Which occupied and virtual blocks of T1 and T2 matter: the valence electrons of the singlet [N]Cl with its N–Cl bond stretched to 2.70 Å

The singlet ClN (SMILES [N]Cl), with its N–Cl bond stretched from 1.54 to 2.70 Å. It lies along z. We keep 12 electrons in 8 localized RHF/cc-pVTZ orbitals, and freeze the other 12. Filled in the mean field: 1 = s(N), 2 = s(Cl), 3 = px(N), 4 = py(Cl), 5 = px(Cl), 6 = σ(N–Cl). Empty: 7 = σ*(N–Cl), 8 = py(N).

H = Σ h_pq E_pq + ½ Σ (pq|rs)(E_pq E_rs − δ_qr E_ps), where E_pq = a_p†a_q + b_p†b_q, and a and b annihilate up and down electrons. Our bounds are for this finite model, defined by these rounded integrals, with h_pq = h_qp, (pq|rs) = (qp|rs) = (rs|pq) and all others zero. Repulsion integrals under 4 were replaced by their mean field. All energies are in millihartree.
h11 = −4797, h22 = −4965, h33 = −4323, h44 = −4279, h55 = −4283, h66 = −4387, h77 = −4431, h88 = −4352, h12 = 3, h16 = −140, h17 = −185, h26 = −183, h27 = 141, h35 = −11, h48 = 5, h67 = −1
(11|11) = 707, (11|22) = 184, (11|33) = 682, (11|44) = 187, (11|55) = 186, (11|66) = 366, (11|77) = 521, (11|88) = 688, (22|22) = 585, (22|33) = 185, (22|44) = 526, (22|55) = 528, (22|66) = 394, (22|77) = 324, (22|88) = 187, (33|33) = 712, (33|44) = 188, (33|55) = 187, (33|66) = 355, (33|77) = 496, (33|88) = 647, (44|44) = 522, (44|55) = 466, (44|66) = 364, (44|77) = 302, (44|88) = 190, (55|55) = 526, (55|66) = 364, (55|77) = 302, (55|88) = 188, (66|66) = 411, (66|77) = 406, (66|88) = 358, (77|77) = 485, (77|88) = 500, (88|88) = 726
(13|13) = 140, (16|16) = 44, (17|17) = 91, (18|18) = 139, (24|24) = 113, (25|25) = 114, (26|26) = 63, (27|27) = 44, (36|36) = 12, (37|37) = 25, (38|38) = 37, (45|45) = 29, (46|46) = 18, (47|47) = 12, (56|56) = 18, (57|57) = 12, (67|67) = 171, (68|68) = 12, (78|78) = 25
(11|16) = −9, (11|17) = −16, (11|26) = 21, (11|27) = −27, (11|48) = 24, (11|67) = 215, (22|16) = 10, (22|17) = 25, (22|26) = −14, (22|27) = 12, (22|48) = −22, (22|67) = −154, (33|12) = −4, (33|26) = 21, (33|27) = −26, (33|48) = 23, (33|67) = 198, (44|16) = 11, (44|17) = 24, (44|26) = 4, (44|27) = −4, (44|48) = −21, (44|67) = −126, (55|16) = 11, (55|17) = 24, (55|26) = 4, (55|48) = −18, (55|67) = −128, (66|16) = 22, (66|17) = 31, (66|26) = 31, (66|27) = −25, (66|67) = −12, (77|16) = 12, (77|17) = 18, (77|26) = 19, (77|27) = −21, (77|48) = 8, (77|67) = 94, (88|12) = −4, (88|26) = 21, (88|27) = −26, (88|48) = 26, (88|67) = 200
(13|25) = 5, (13|36) = 4, (13|37) = 7, (14|18) = 7, (16|17) = 62, (16|26) = 6, (16|27) = −4, (17|26) = 5, (17|67) = −5, (18|24) = 5, (18|46) = 4, (18|68) = 4, (18|78) = 7, (24|28) = −8, (24|46) = 6, (24|47) = −6, (25|56) = 5, (25|57) = −5, (26|27) = −52, (27|67) = −8, (36|37) = 17, (46|47) = −14, (48|67) = 18, (56|57) = −14, (68|78) = 17

We want the energy E of the lowest singlet to within 0.1, using only some blocks of the three-index conditions. A block takes each factor from one class of the mean field's orbitals: occupied (o), {1,2,3,4,5,6}; virtual (v), {7,8}. The variational 2-RDM (two-electron reduced density matrix) lower bound, or bootstrap, is a semidefinite program. Its unknowns are the one- and two-body moments (expectation values), and it minimizes ⟨H⟩ under conditions that the true state meets. The moments that it finds, the minimizer, need not be those of any state. They can be taken real, and averaged over spin rotations and the changes of orbitals' signs that leave H unchanged. We start with the sum rules ⟨N⟩ = 12, ⟨E_pq N⟩ = 12⟨E_pq⟩ and ⟨S²⟩ = 0, and with ⟨O†O⟩ ≥ 0 for every O that removes two electrons (the P condition), adds two (Q) or moves one (G). At each step we try further conditions, shortlist them, and from that list keep the cheapest that meets the target, or else the cheapest that gains at least three quarters as much as the best. A new block can be a matrix of its own, or share one with other blocks, which adds the entries between them. If it joins the last matrix that we kept, we count only the rise in cost.

For orbital 1, say, α1 = a1†a1, β1 = b1†b1, α1′ = 1 − α1, n1 = E11, m1 = 2 − n1, S1 is its spin, and z1 and d1 project on zero and double occupation. A configuration lists the number of electrons in each orbital. The upper bound comes from a trial state, here the lowest singlet eigenvector, at −31181.032. Its main configurations, with their weights rounded down, are 22222200 53.3%, 22022202 23.2%, 22222020 11.4%, 22022022 5.2%, 22222110 1.4%, 22212111 1.2%. Numbers are computed in floating point unless they are called proved. Proved bounds are rounded outwards. Unproved energies and gains can be off by 1 in their last digit, as we round them so that they add up. Working uses the printed numbers, an expectation value given without working uses the unrounded moments, and a 0 may be a small number rounded.

Step 1. P, Q and G give −31182.616, which leaves a gap of 1.584. We show a few of the moments, rounded, in units of 10⁻⁴. We mostly pick ones that differ a lot from the trial state's, or that a test below depends on.
moment | meaning | trial state | minimizer
m3 | holes in px(N) | 6010 | 5279
n8 | electrons in py(N) | 6337 | 5666
m3n7 | holes in px(N) times electrons in σ*(N–Cl) | 2479 | 1947
m3n8 | holes in px(N) times electrons in py(N) | 11966 | 10243
S6·S8 | spin correlation of σ(N–Cl) and py(N) | 1 | −162
E76 | an electron from σ(N–Cl) to σ*(N–Cl) | 670 | 561
E73² | a pair from px(N) to σ*(N–Cl) | −313 | −2326
Against the trial state, the minimizer changes the terms of H that move no electrons by +1.21. Among the others, it saves most on moving a pair from px(N) to σ*(N–Cl) (−5.03), then an electron from σ(N–Cl) to σ*(N–Cl) (−4.71), then a pair from s(N) to py(N) (−3.93).

To find the numbered tests, we scan thousands of simple three-index inequalities at the minimizer, and pick a few that it breaks, favouring short ones with a large estimated gain.

Erdahl's T2 condition is ⟨O†O + OO†⟩ ≥ 0 for any sum O of products of a creator followed by two annihilators. The three-body terms cancel.
(1) This tests the amplitude for moving a pair from px(N) to σ*(N–Cl) with the T2 operators u = E37a6, v = E36a7 and w = E73a6, writing (u,v) for ⟨u†v + vu†⟩.
(u,u) = ⟨m6 − ½ m3m6 + ½ m3n7 − ½ m6n7 − 2 S3·S7⟩ = 339
(v,v) = ⟨m6 − ½ m3m6 + ½ m3n7 − ½ m6n7 − 2 S3·S6⟩ = 296
(w,w) = ⟨2 − m3 − m6 − n7 + ½ m3m6 + ½ m3n7 + ½ m6n7 − 2 S3·S7⟩ = 12279
(u,v) = ⟨−½ m6 + ¼ m3m6 − ¼ m3n7 + ¼ m6n7 + S3·S6 + S3·S7 − S6·S7⟩ = 98
(u,w) = ⟨E73²⟩ = −2326
(v,w) = ⟨−½ E73²⟩ = 1163
For O = 5u − 3v + w, (O,O) = 25(339) + 9(296) + 12279 − 30(98) + 10(−2326) − 6(1163) = −9760, which is impossible. The trial state gives 12941.

(2) This tests the amplitude for moving a pair from px(N) to σ*(N–Cl) with the T2 operators u = a3†a6a7, v = b7†b3a6 and w = b6†b3a7.
(u,u) = ⟨α3′α6α7 + α3α6′α7′⟩ = ⟨½ m6 − ¼ m3m6 + ¼ m3n7 − ¼ m6n7 − ⅓ S3·S6 − ⅓ S3·S7 + ⅓ S6·S7⟩ = 84
(v,v) = ⟨β3α6β7′ + β3′α6′β7⟩ = ⟨1 − ½ m3 − ½ m6 − ½ n7 + ¼ m3m6 + ¼ m3n7 + ¼ m6n7 − ⅓ S3·S6 − ⅓ S3·S7 + ⅓ S6·S7⟩ = 6054
(w,w) = ⟨β3β6′α7 + β3′β6α7′⟩ = ⟨½ m3 − ¼ m3m6 − ¼ m3n7 + ¼ m6n7 − ⅓ S3·S6 − ⅓ S3·S7 + ⅓ S6·S7⟩ = 3466
(u,v) = ⟨−a7†b7†b3a3⟩ = ⟨−½ E73²⟩ = 1163
(u,w) = ⟨a6†b6†b3a3⟩ = ⟨½ E63²⟩ = 448
(v,w) = ⟨−a7†b7†b6a6⟩ = ⟨−½ E76²⟩ = 3404
For O = 10u − 2v + w, (O,O) = 100(84) + 4(6054) + 3466 − 40(1163) + 20(448) − 4(3404) = −15094, which is impossible. The trial state gives 11982.

T1 is like T2, but for products of three annihilators.
A condition's cost is its number of Lagrange multipliers: one for an equation or inequality, and r(r + 1)/2 for each spin block with r rows, which makes 6304 for P, Q and G. Its least eigenvalue is that of its matrix at the current minimizer, in the moments' units, with a row for each distinct product of operators. Its gain is the rise in the bound when we add it and solve again.
condition | cost | least eigenvalue | gain
T1 on ooo | 2695 | 5660 | 0.000
T1 on oov | 3093 | −64 | 0.041
T1 on ovv | 321 | −50 | 0.005
T1 on vvv | 3 | 5855 | 0.000
T2 on o†oo | 27531 | −17 | 0.079
T2 on o†ov | 13068 | −15 | 0.049
T2 on o†vv | 321 | 5549 | 0.000
T2 on v†oo | 3093 | 5517 | 0.000
T2 on v†ov | 1476 | −112 | 0.042
T2 on v†vv | 39 | 145 | 0.000
We keep T2 on o†oo, and the gap falls to 1.505.

Step 2.
moment | meaning | trial state | minimizer
z1 | s(N) empty | 29 | 43
m3n8 | holes in px(N) times electrons in py(N) | 11966 | 10383
S6·S8 | spin correlation of σ(N–Cl) and py(N) | 1 | −169
E73² | a pair from px(N) to σ*(N–Cl) | −313 | −2357
E71m6 | an electron from s(N) to σ*(N–Cl), times holes in σ(N–Cl) | 100 | 137

(3) This tests the amplitude for moving an electron from s(N) to σ*(N–Cl) with the T2 operators u = b1†a1a6 and v = b1†a6a7.
(u,u) = ⟨α1β1′α6 + α1′β1α6′⟩ = ⟨½ m1 − z1 + ⅔ S1·S6⟩ = ½(129) − 43 + ⅔(−31) ≈ 0.8
(v,v) = ⟨β1′α6α7 + β1α6′α7′⟩ = ⟨½ m6 − ¼ m1m6 + ¼ m1n7 − ¼ m6n7 + ⅓ S1·S6 + ⅓ S1·S7 + ⅓ S6·S7⟩ = ½(3782) − ¼(95) + ¼(227) − ¼(7222) + ⅓(−31) + ⅓(0) + ⅓(−234) ≈ 30
(u,v) = ⟨−a7†a1β1′ + a7†a1α6′⟩ = ⟨−½ E71m1 + ⅙ E71m6 + ⅙ E76E61⟩ = −½(−16) + ⅙(137) + ⅙(−77) = 18
For O = 3u − v, (O,O) = 9(0.8) + 30 − 6(18) ≈ −71, which is impossible. The trial state gives 5.8.

(4) This tests the amplitude for moving a pair from px(N) to σ*(N–Cl) with the T2 operators u = E37a6, v = E36a6 and w = E73a6.
(u,u) = ⟨m6 − ½ m3m6 + ½ m3n7 − ½ m6n7 − 2 S3·S7⟩ = 321
(v,v) = ⟨½ m3 + z6 − ½ m3m6⟩ = 3455
(w,w) = ⟨2 − m3 − m6 − n7 + ½ m3m6 + ½ m3n7 + ½ m6n7 − 2 S3·S7⟩ = 12214
(u,v) = ⟨−½ E76m6 + ½ E73E36⟩ = 491
(u,w) = ⟨E73²⟩ = −2357
(v,w) = ⟨½ E63E73⟩ = 56
For O = 6u − v + w, (O,O) = 36(321) + 3455 + 12214 − 12(491) + 12(−2357) − 2(56) = −7063, which is impossible. The trial state gives 14224.

From here on we list a block on its own only if its least eigenvalue is negative, and among the six lowest for single blocks. We try only a few shared matrices: up to five that add a block to the last matrix that we kept and, from step 3, up to two that pair new blocks of the other type, T1 or T2. Where there are more to choose from, we compare their least eigenvalues, and favour low ones. We solve with 14 conditions, and list 9.
condition | cost | least eigenvalue | gain
T1 on oov | 3093 | −79 | 0.037
T1 on ovv | 321 | −56 | 0.007
T2 on o†ov | 13068 | −26 | 0.021
T2 on v†ov | 1476 | −107 | 0.051
T2 on o†oo and o†ov in one matrix | 50652 | −83 | 0.471
T2 on o†oo and o†vv in one matrix | 6045 | −59 | 0.057
T2 on o†oo and v†oo in one matrix | 21345 | −3.6 | 0.130
T2 on o†oo and v†ov in one matrix | 14004 | −111 | 0.077
T2 on o†oo and v†vv in one matrix | 1947 | 0 | 0.000
We keep T2 on o†oo and o†ov in one matrix, and the gap falls to 1.034.

Step 3.
moment | meaning | trial state | minimizer
m3n7 | holes in px(N) times electrons in σ*(N–Cl) | 2479 | 1836
m3n8 | holes in px(N) times electrons in py(N) | 11966 | 11040
m6n8 | holes in σ(N–Cl) times electrons in py(N) | 2508 | 1694
E76 | an electron from σ(N–Cl) to σ*(N–Cl) | 670 | 585
E73² | a pair from px(N) to σ*(N–Cl) | −313 | −2144

(5) This tests the amplitude for moving a pair from px(N) to σ*(N–Cl) with the T2 operators u = b3†a6a7 and v = b7†a3a6.
(u,u) = ⟨β3′α6α7 + β3α6′α7′⟩ = ⟨½ m6 − ¼ m3m6 + ¼ m3n7 − ¼ m6n7 + ⅓ S3·S6 + ⅓ S3·S7 + ⅓ S6·S7⟩ = ½(3778) − ¼(1543) + ¼(1836) − ¼(7190) + ⅓(2) + ⅓(−2) + ⅓(−272) ≈ 74
(v,v) = ⟨α3α6β7′ + α3′α6′β7⟩ = ⟨1 − ½ m3 − ½ m6 − ½ n7 + ¼ m3m6 + ¼ m3n7 + ¼ m6n7 + ⅓ S3·S6 + ⅓ S3·S7 + ⅓ S6·S7⟩ = 10000 − ½(5639) − ½(3778) − ½(4026) + ¼(1543) + ¼(1836) + ¼(7190) + ⅓(2) + ⅓(−2) + ⅓(−272) ≈ 5830
(u,v) = ⟨a7†b7†b3a3⟩ = ⟨½ E73²⟩ = ½(−2144) = −1072
For O = 8u + v, (O,O) = 64(74) + 5830 + 16(−1072) = −6586, which is impossible. The trial state gives 6163.

(6) This tests the amplitude for moving a pair from px(N) to σ*(N–Cl) with the T1 operators u = a6a7b7, v = a3b3a6 and w = a6a8b8.
(u,u) = ⟨α6α7β7 + α6′α7′β7′⟩ = ⟨½ m6 + d7 − ½ m6n7⟩ = 148
(v,v) = ⟨α3β3α6 + α3′β3′α6′⟩ = ⟨1 − m3 − ½ m6 + z3 + ½ m3m6⟩ = 6026
(w,w) = ⟨α6α8β8 + α6′α8′β8′⟩ = ⟨½ m6 + d8 − ½ m6n8⟩ = 3831
(u,v) = ⟨a7†b7†b3a3⟩ = ⟨½ E73²⟩ = −1072
(u,w) = ⟨a8†b8†b7a7⟩ = ⟨½ E87²⟩ = 489
(v,w) = ⟨a8†b8†b3a3⟩ = ⟨½ E83²⟩ = −4232
For O = 10u + 3v + 2w, (O,O) = 100(148) + 9(6026) + 4(3831) + 60(−1072) + 40(489) + 12(−4232) = −11186, which is impossible. The trial state gives 18202.

We solve with 14 conditions, and list 8.
condition | cost | least eigenvalue | gain
T1 on oov | 3093 | −14 | 0.007
T2 on v†ov | 1476 | −32 | 0.039
T2 on o†oo, o†ov and o†vv in one matrix | 9933 | −84 | 0.178
T2 on o†oo, o†ov and v†oo in one matrix | 33873 | −163 | 0.282
T2 on o†oo, o†ov and v†ov in one matrix | 22644 | −69 | 0.248
T2 on o†oo, o†ov and v†vv in one matrix | 3243 | −34 | 0.047
T1 on ooo and ovv in one matrix | 4816 | −156 | 0.161
T1 on oov and ovv in one matrix | 5322 | −80 | 0.065
We keep T2 on o†oo, o†ov and v†ov in one matrix, and the gap falls to 0.786.

Step 4.
moment | meaning | trial state | minimizer
m3m6 | holes in px(N) times holes in σ(N–Cl) | 2314 | 1220
m3n7 | holes in px(N) times electrons in σ*(N–Cl) | 2479 | 1474
m6n8 | holes in σ(N–Cl) times electrons in py(N) | 2508 | 1399
E76 | an electron from σ(N–Cl) to σ*(N–Cl) | 670 | 601
E73² | a pair from px(N) to σ*(N–Cl) | −313 | −1487
Against the trial state, the minimizer changes the terms of H that move no electrons by +1.70. Among the others, it saves most on moving an electron from σ(N–Cl) to σ*(N–Cl) (−4.18), then a pair from px(N) to σ*(N–Cl) (−2.93), then a pair from s(N) to py(N) (−1.84).

(7) This tests the amplitude for moving a pair from px(N) to σ*(N–Cl) with the T2 operators u = b3†a6a7, v = b7†a3a7 and w = b7†a3a6.
(u,u) = ⟨β3′α6α7 + β3α6′α7′⟩ = ⟨½ m6 − ¼ m3m6 + ¼ m3n7 − ¼ m6n7 + ⅓ S3·S6 + ⅓ S3·S7 + ⅓ S6·S7⟩ = 59
(v,v) = ⟨α3α7β7′ + α3′α7′β7⟩ = ⟨½ n7 − d7 + ⅔ S3·S7⟩ = 186
(w,w) = ⟨α3α6β7′ + α3′α6′β7⟩ = ⟨1 − ½ m3 − ½ m6 − ½ n7 + ¼ m3m6 + ¼ m3n7 + ¼ m6n7 + ⅓ S3·S6 + ⅓ S3·S7 + ⅓ S6·S7⟩ = 5654
(u,v) = ⟨−a6†b7†b3a3⟩ = ⟨−½ E63E73⟩ = 3
(u,w) = ⟨a7†b7†b3a3⟩ = ⟨½ E73²⟩ = −743
(v,w) = ⟨a7†a6 − a7†a6α3′ − a7†a6β7⟩ = ⟨½ E76 − ½ E76n7 − ⅙ E76m3 − ⅙ E73E36⟩ = 557
For O = 7u − 3v + w, (O,O) = 49(59) + 9(186) + 5654 − 42(3) + 14(−743) − 6(557) = −3651, which is impossible. The trial state gives 2501.

We solve with 12 conditions, and list 5.
condition | cost | least eigenvalue | gain
T2 on o†oo, o†ov, v†ov and o†vv in one matrix | 11229 | −153 | 0.287
T2 on o†oo, o†ov, v†ov and v†oo in one matrix | 38049 | −89 | 0.419
T2 on o†oo, o†ov, v†ov and v†vv in one matrix | 3675 | −4.5 | 0.022
T1 on ooo and ovv in one matrix | 4816 | −114 | 0.115
T1 on oov and vvv in one matrix | 3240 | −7.1 | 0.000
We keep T2 on o†oo, o†ov, v†ov and v†oo in one matrix, and the gap falls to 0.367.

Step 5.
moment | meaning | trial state | minimizer
m3 | holes in px(N) | 6010 | 5751
n8 | electrons in py(N) | 6337 | 6086
m3n8 | holes in px(N) times electrons in py(N) | 11966 | 11334
E76 | an electron from σ(N–Cl) to σ*(N–Cl) | 670 | 640
E81² | a pair from s(N) to py(N) | −561 | −649

We solve with 10 conditions, and list 4.
condition | cost | least eigenvalue | gain
T2 on o†oo, o†ov, v†ov, v†oo and o†vv in one matrix | 13137 | −27 | 0.168
T2 on o†oo, o†ov, v†ov, v†oo and v†vv in one matrix | 4311 | −37 | 0.119
T1 on ooo and ovv in one matrix | 4816 | −25 | 0.026
T1 on oov and ovv in one matrix | 5322 | 7.5 | 0.000
We keep T2 on o†oo, o†ov, v†ov, v†oo and o†vv in one matrix, and the gap falls to 0.199.

Step 6. The unit is now 10⁻⁵.
moment | meaning | trial state | minimizer
m3n8 | holes in px(N) times electrons in py(N) | 119660 | 117619
S6·S8 | spin correlation of σ(N–Cl) and py(N) | 9 | −213
S7·S8 | spin correlation of σ*(N–Cl) and py(N) | −11 | −155
E76 | an electron from σ(N–Cl) to σ*(N–Cl) | 6702 | 6414
E84E76 | electrons from py(Cl) to py(N) and from σ(N–Cl) to σ*(N–Cl) | −14966 | −15902

We solve with 8 conditions, and list 3.
condition | cost | least eigenvalue | gain
T2 on o†oo, o†ov, v†ov, v†oo, o†vv and v†vv in one matrix | 4515 | −148 | 0.097
T1 on oov and ovv in one matrix | 5322 | 65 | 0.000
T1 on ooo and ovv in one matrix | 4816 | 90 | 0.000
The last addition has cut the gain of T1 on ooo and ovv in one matrix from 0.026 to 0.000. We keep T2 on o†oo, o†ov, v†ov, v†oo, o†vv and v†vv in one matrix, and the gap falls to 0.102.

In one more step we solve with 6 conditions, but find none that narrows the gap, so we stop.

T2′ extends T2 by letting each of its two squares add its own single annihilators, on any of the same orbitals, to O.
These six additions cost 156528, and fall short of the target. For comparison, P, Q and G would leave 1.213 with all of T1 at a cost of 15792, or 0.102 with all of T2′ at a cost of 164856.

For the conditions that we kept, the Lagrange multipliers write H as a constant plus terms with nonnegative expectation values (a sum-of-squares certificate, too long to print). Rounding them and the trial state, checking in exact arithmetic and rounding the result outwards proves −31181.135 ≤ E ≤ −31181.031.
Evaluating the certificate in the trial state shows where the remaining gap is, rounded so as to add up: 0.008 in P, 0.008 in Q and 0.086 in T2 on o†oo, o†ov, v†ov, v†oo, o†vv and v†vv in one matrix. The other condition has under 0.001.